Two electrons in Li₇¹⁹⁺, with neighbouring nuclei 0.4 bohr apart

Nuclei of charges 3, 3, 3, 3, 3, 3 and 3 are fixed with the last six 0.4 bohr from the first, along ±x, ±y and ±z. In atomic units and in the continuum, an electron has h = −∇²/2 − Σ Zₖ/rₖ. Bound the lowest level E of H = h₁ + h₂ + 1/r₁₂.

Final and intermediate bounds are rounded outwards (lower ones down, upper ones up). Gaps come from the printed bounds.

1. The united atom. Sharing the kinetic energy and the repulsion as 1/7, 1/7, 1/7, 1/7, 1/7, 1/7, 1/7 makes H an average of ions of charge 21. Their bare ground state has ⟨r₁₂⟩ = 5/48, so Bazley's projection gives E ≥ −441 + min(48/5, 1323/8) = −431.4.

2. The two lowest levels e₁ and e₂ of h. With K = (κ² − ∇²)/2, each 1/rₖ is K/κ on e^(−κrₖ) and at most K/(2κ) on its K-orthogonal complement (Coulomb Sturmians). In K's inner product their normalized overlap is S = (1 + κd)e^(−κd) at distance d. So h's nth level is at least −κ²/2 if Σ Zₖ + λₙ ≤ 2κ, where λₙ is the nth largest eigenvalue of SₖₗZₗ.
At κ = 12.2, S is at most 0.0447 (d = 0.4), 0.0080 (d = 0.4√2) and 0.0007 (d = 0.8), and λ₁ is at most the largest row sum with the weights 1, 0.47, 0.47, 0.47, 0.47, 0.47, 0.47:
nucleus 1: 3 + 8.46·0.0447 ≤ 3.379
nuclei 2, 3, 4, 5, 6 and 7: 3 + (3·0.0447 + 5.64·0.0080 + 1.41·0.0007)/0.47 ≤ 3.384
As 21 + 3.384 ≤ 2·12.2, e₁ ≥ −12.2²/2 = −74.42.
At κ = 12.1, S, rounded up by less than 0.001, is 0.047, 0.009 and 0.001, and by interlacing λ₂ is at most the largest absolute row sum after removing nucleus 1:
nuclei 2, 3, 4, 5, 6 and 7: 3 + 12·0.009 + 3·0.001 = 3.111
As 21 + 3.111 ≤ 2·12.1, e₂ ≥ −73.21. Without repulsion, E ≥ −2·74.42 = −148.84.

3. Projecting on the unknown orbital. With Δ = e₂ − e₁, the dipole sum rule limits each coordinate's variance in h's ground state to 1/(2Δ), so ⟨r₁₂⟩ ≤ √(3/Δ) for two electrons in it. Bazley's bound 2e₁ + min(√(Δ/3), Δ) rises with both levels, so their lower bounds may stand in.
E ≥ −2·74.42 + min(√(1.21/3), 1.21) ≥ −148.21.

4. A trial state. Put both electrons in (1 + s)e^(−s) at nucleus 1, with s = 7r. Its kinetic energy is (3/14)·7², its self-repulsion is (5373/12544)·7, and its potential is 7·v(s), with v = 1/s − (1/s + 19/14 + 5s/7 + s²/7)e^(−2s).
Charge 3 at the centre: v = 9/14.
Charge 18 at distance 0.4: s = 2.8 and v ≥ 0.33926.
So E ≤ (3/7)·7² − 14·(3·(9/14) + 18·0.33926) + (5373/12544)·7 ≤ −88.49.

Result: −148.21 ≤ E ≤ −88.49. Relative to the trial state's total binding, 88.49, the gaps are 388% (united atom), 68.2% (no repulsion) and 67.5% (sum rule). A Gaussian basis gives e₁ ≈ −46.29 and e₂ ≈ −32.96 (uncertified), with which step 3 would give −90.47.